Mean inverse distances in the exact ground state of masses 5, 1 and ∞ and charges −3/4, −1 and 10

In the 3D continuum (ħ = 1), three particles with masses 5, 1 and ∞ and charges −3/4, −1 and 10 have
H = p₁²/10 + p₂²/2 + 3/(4r₁₂) − 15/(2r₁₃) − 10/r₂₃.
E is the bottom of the spectrum, with particle 3 fixed. Bound ⟨1/r₁₂⟩ and ⟨1/r₂₃⟩ in the ground state.

Final and intermediate bounds are rounded outwards (lower ones down, upper ones up), with their coefficients rounded in the safe direction. Percentages come from the printed numbers.

1. A trial state. Any state's mean energy bounds E from above. Put r₁₂ = x + y, r₁₃ = x + z, r₂₃ = y + z, with volume r₁₂r₁₃r₂₃ dx dy dz. For the weight exp(−αx − βy − γz), let Π = αβγ. In units of 1/Π³, the overlap (the integral of 1) is 2(α + β + γ)(αβ + αγ + βγ) − 4Π, and the integral of 1/r₁₂ is 2α²β² + (α + β + γ)Π. By parts, ψ = e^(−F) has ⟨p²⟩ = ⟨∇²F⟩/2. Take ψ = exp(−2r₁₃ − r₂₃/2).
ψ² has (α, β, γ) = (4, 1, 5), Π = 20 and overlap 2·10·29 − 4·20 = 500. 1/r₁₂ gives 2·4² + 200 = 232, 1/r₁₃ gives 2·20² + 200 = 1000 and 1/r₂₃ gives 2·5² + 200 = 250.
Then p₁² gives 2·1000 = 2000 and p₂² gives (1/2)·250 = 125. The kinetic energy is 0.1·2000 + (1/2)·125 = 525/2 and the net attraction is −(3/4)·232 + (15/2)·1000 + 10·250 = 9826.
Multiplying the exponents by λ gives ⟨H⟩ ≤ 0.525λ² − 19.652λ. At λ ≈ 18.72, E ≤ −19.652²/(4·0.525) ≤ −183.905. That's below the threshold −1125/8, so a ground state exists.

2. Bazley's bound. Without 3/(4r₁₂) the ground state is exp(−75r₁₃/2 − 10r₂₃), at −1125/8 − 50 = −1525/8, and the next level is 75/2 higher. The bare ground state has ⟨r₁₂⟩ = 3/75 + 3/20 − (3·(75/2)² + 7·(75/2)·10 + 3·10²)/(2·(95/2)³) ≤ 0.1567, so by Cauchy–Schwarz 3/(4r₁₂) is at least (3/4)/0.1567 times its projector. That lifts this one state and leaves the next level where it is.
E ≥ −1525/8 + min((3/4)/0.1567, 75/2) ≥ −185.839.

3. Varying the repulsion. The ground state is a trial state for H + s/r₁₂, so a lower bound L on that gives s⟨1/r₁₂⟩ ≥ L + 183.905.
s = −0.75: L = −1525/8 = −190.625, so ⟨1/r₁₂⟩ ≤ 8.96.
s = −0.375: L = −1525/8 + min((3/8)/0.1567, 75/2) ≥ −188.232, so ⟨1/r₁₂⟩ ≤ 11.6.
s = 2.55: L = −1525/8 + min(3.3/0.1567, 75/2) ≥ −169.566, so ⟨1/r₁₂⟩ ≥ 5.62.
s = 5.05: L = −1525/8 + min(5.8/0.1567, 75/2) ≥ −153.612, so ⟨1/r₁₂⟩ ≥ 5.99.
s = 7.95: L = −1525/8 + min(8.7/0.1567, 75/2) = −153.125, so ⟨1/r₁₂⟩ ≥ 3.87.

4. Varying particle 2's attraction. The same works for H + s/r₂₃. For 1s exponents a and b, ⟨r₁₂⟩ = 3/(2a) + 3/(2b) − (3a² + 7ab + 3b²)/(2(a + b)³).
s = −4: the exponent becomes 14 and ⟨r₁₂⟩ ≤ 0.1161; L = −1125/8 − 14²/2 + min((3/4)/0.1161, 73.5) ≥ −232.166, so ⟨1/r₂₃⟩ ≤ 12.1.
s = −2: the exponent becomes 12 and ⟨r₁₂⟩ ≤ 0.1329; L = −1125/8 − 12²/2 + min((3/4)/0.1329, 54) ≥ −206.982, so ⟨1/r₂₃⟩ ≤ 11.6.
s = 2: the exponent becomes 8 and ⟨r₁₂⟩ ≤ 0.1930; L = −1125/8 − 8²/2 + min((3/4)/0.1930, 24) ≥ −168.739, so ⟨1/r₂₃⟩ ≥ 7.58.
s = 4: the exponent becomes 6 and ⟨r₁₂⟩ ≤ 0.2542; L = −1125/8 − 6²/2 + min((3/4)/0.2542, 13.5) ≥ −155.675, so ⟨1/r₂₃⟩ ≥ 7.05.

5. The virial theorem. The kinetic energy is T = −E ≥ 183.905, and dilating the bare bound −1525/8 limits the attraction to 2√((1525/8)T). The repulsion is the attraction less 2T, and that limit falls for T > 1525/32, so ⟨1/r₁₂⟩ ≤ 2(√((1525/8)·183.905) − 183.905)/(3/4) ≤ 8.88.

Result: 5.99 ≤ ⟨1/r₁₂⟩ ≤ 8.88 and 7.58 ≤ ⟨1/r₂₃⟩ ≤ 11.6. The trial state has 8.69 and 9.36, and the widths are 33.3% and 42.9% of those, against 1.1% for the energy. A large basis gives 8.66 and 9.39 (uncertified).

Second case. Three particles with masses 5, 1 and ∞ and charges −3/2, −1 and 10 have
H = p₁²/10 + p₂²/2 + 3/(2r₁₂) − 15/r₁₃ − 10/r₂₃.

1. A trial state. Take ψ = exp(−9r₁₃/2 − r₂₃/2).
ψ² has (α, β, γ) = (9, 1, 10), Π = 90 and overlap 2·20·109 − 4·90 = 4000. 1/r₁₂ gives 2·9² + 1800 = 1962, 1/r₁₃ gives 2·90² + 1800 = 18000 and 1/r₂₃ gives 2·10² + 1800 = 2000.
Then p₁² gives (9/2)·18000 = 81000 and p₂² gives (1/2)·2000 = 1000. The kinetic energy is 0.1·81000 + (1/2)·1000 = 8600 and the net attraction is −(3/2)·1962 + 15·18000 + 10·2000 = 287057.
Multiplying the exponents by λ gives ⟨H⟩ ≤ 2.15λ² − 71.7642λ. At λ ≈ 16.69, E ≤ −71.7642²/(4·2.15) ≤ −598.84. That's below the threshold −1125/2, so a ground state exists.

2. Bazley's bound. Without 3/(2r₁₂) the ground state is exp(−75r₁₃ − 10r₂₃), at −1125/2 − 50 = −1225/2, and the next level is 75/2 higher. The bare ground state has ⟨r₁₂⟩ = 3/150 + 3/20 − (3·75² + 7·75·10 + 3·10²)/(2·85³) ≤ 0.1518, so by Cauchy–Schwarz 3/(2r₁₂) is at least (3/2)/0.1518 times its projector.
E ≥ −1225/2 + min((3/2)/0.1518, 75/2) ≥ −602.62.

3. Varying the repulsion. The ground state is a trial state for H + s/r₁₂, so a lower bound L on that gives s⟨1/r₁₂⟩ ≥ L + 598.84.
s = −1.5: L = −1225/2 = −612.5, so ⟨1/r₁₂⟩ ≤ 9.11.
s = −0.75: L = −1225/2 + min((3/4)/0.1518, 75/2) ≥ −607.56, so ⟨1/r₁₂⟩ ≤ 11.7.
s = 2: L = −1225/2 + min(3.5/0.1518, 75/2) ≥ −589.45, so ⟨1/r₁₂⟩ ≥ 4.69.
s = 4.1: L = −1225/2 + min(5.6/0.1518, 75/2) ≥ −575.61, so ⟨1/r₁₂⟩ ≥ 5.66.
s = 6.9: L = −1225/2 + min(8.4/0.1518, 75/2) = −575, so ⟨1/r₁₂⟩ ≥ 3.45.

4. Varying particle 2's attraction. The same works for H + s/r₂₃.
s = −5: the exponent becomes 15 and ⟨r₁₂⟩ ≤ 0.1026; L = −1125/2 − 15²/2 + min((3/2)/0.1026, 84.375) ≥ −660.39, so ⟨1/r₂₃⟩ ≤ 12.4.
s = −3: the exponent becomes 13 and ⟨r₁₂⟩ ≤ 0.1177; L = −1125/2 − 13²/2 + min((3/2)/0.1177, 63.375) ≥ −634.26, so ⟨1/r₂₃⟩ ≤ 11.9.
s = 3: the exponent becomes 7 and ⟨r₁₂⟩ ≤ 0.2156; L = −1125/2 − 7²/2 + min((3/2)/0.2156, 18.375) ≥ −580.05, so ⟨1/r₂₃⟩ ≥ 6.26.
s = 5: the exponent becomes 5 and ⟨r₁₂⟩ ≤ 0.3009; L = −1125/2 − 5²/2 + min((3/2)/0.3009, 9.375) ≥ −570.02, so ⟨1/r₂₃⟩ ≥ 5.76.

5. The virial theorem. The kinetic energy is T = −E ≥ 598.84, and dilating the bare bound −1225/2 limits the attraction to 2√((1225/2)T). The repulsion is the attraction less 2T, and that limit falls for T > 1225/8, so ⟨1/r₁₂⟩ ≤ 2(√((1225/2)·598.84) − 598.84)/(3/2) ≤ 9.06.

Result: 5.66 ≤ ⟨1/r₁₂⟩ ≤ 9.06 and 6.26 ≤ ⟨1/r₂₃⟩ ≤ 11.9. The trial state has 8.19 and 8.35, and the widths are 41.5% and 67.5% of those, against 0.63% for the energy. A large basis gives 8.39 and 8.59 (uncertified).

Third case. Three particles with masses 5, 1 and ∞ and charges −2, −1 and 10 have
H = p₁²/10 + p₂²/2 + 2/r₁₂ − 20/r₁₃ − 10/r₂₃.

1. A trial state. Take ψ = exp(−6r₁₃ − r₂₃/2).
ψ² has (α, β, γ) = (12, 1, 13), Π = 156 and overlap 2·26·181 − 4·156 = 8788. 1/r₁₂ gives 2·12² + 4056 = 4344, 1/r₁₃ gives 2·156² + 4056 = 52728 and 1/r₂₃ gives 2·13² + 4056 = 4394.
Then p₁² gives 6·52728 = 316368 and p₂² gives (1/2)·4394 = 2197. The kinetic energy is 0.1·316368 + (1/2)·2197 = 32735.3 and the net attraction is −2·4344 + 20·52728 + 10·4394 = 1089812.
Multiplying the exponents by λ gives ⟨H⟩ ≤ 3.725λ² − 124.0113λ. At λ ≈ 16.65, E ≤ −124.0113²/(4·3.725) ≤ −1032.13. That's below the threshold −1000, so a ground state exists.

2. Bazley's bound. Without 2/r₁₂ the ground state is exp(−100r₁₃ − 10r₂₃), at −1000 − 50 = −1050, and the next level is 75/2 higher. The bare ground state has ⟨r₁₂⟩ = 3/200 + 3/20 − (3·100² + 7·100·10 + 3·10²)/(2·110³) ≤ 0.1510, so by Cauchy–Schwarz 2/r₁₂ is at least 2/0.1510 times its projector.
E ≥ −1050 + min(2/0.1510, 75/2) ≥ −1036.76.

3. Varying the repulsion. The ground state is a trial state for H + s/r₁₂, so a lower bound L on that gives s⟨1/r₁₂⟩ ≥ L + 1032.13.
s = −2: L = −1050, so ⟨1/r₁₂⟩ ≤ 8.94.
s = −1: L = −1050 + min(1/0.1510, 75/2) ≥ −1043.38, so ⟨1/r₁₂⟩ ≤ 11.3.
s = 1.8: L = −1050 + min(3.8/0.1510, 75/2) ≥ −1024.84, so ⟨1/r₁₂⟩ ≥ 4.05.
s = 3.6: L = −1050 + min(5.6/0.1510, 75/2) ≥ −1012.92, so ⟨1/r₁₂⟩ ≥ 5.33.
s = 6.4: L = −1050 + min(8.4/0.1510, 75/2) = −1012.5, so ⟨1/r₁₂⟩ ≥ 3.06.

4. Varying particle 2's attraction. The same works for H + s/r₂₃.
s = −6: the exponent becomes 16 and ⟨r₁₂⟩ ≤ 0.09531; L = −1000 − 16²/2 + min(2/0.09531, 96) ≥ −1107.02, so ⟨1/r₂₃⟩ ≤ 12.5.
s = −3: the exponent becomes 13 and ⟨r₁₂⟩ ≤ 0.1167; L = −1000 − 13²/2 + min(2/0.1167, 63.375) ≥ −1067.37, so ⟨1/r₂₃⟩ ≤ 11.8.
s = 3: the exponent becomes 7 and ⟨r₁₂⟩ ≤ 0.2150; L = −1000 − 7²/2 + min(2/0.2150, 18.375) ≥ −1015.20, so ⟨1/r₂₃⟩ ≥ 5.64.

5. The virial theorem. The kinetic energy is T = −E ≥ 1032.13, and dilating the bare bound −1050 limits the attraction to 2√(1050T). The repulsion is the attraction less 2T, and that limit falls for T > 525/2, so ⟨1/r₁₂⟩ ≤ 2(√(1050·1032.13) − 1032.13)/2 ≤ 8.90.

Result: 5.33 ≤ ⟨1/r₁₂⟩ ≤ 8.90 and 5.64 ≤ ⟨1/r₂₃⟩ ≤ 11.8. The trial state has 8.23 and 8.33, and the widths are 43.4% and 73.9% of those, against 0.45% for the energy. A large basis gives 7.96 and 8.06 (uncertified).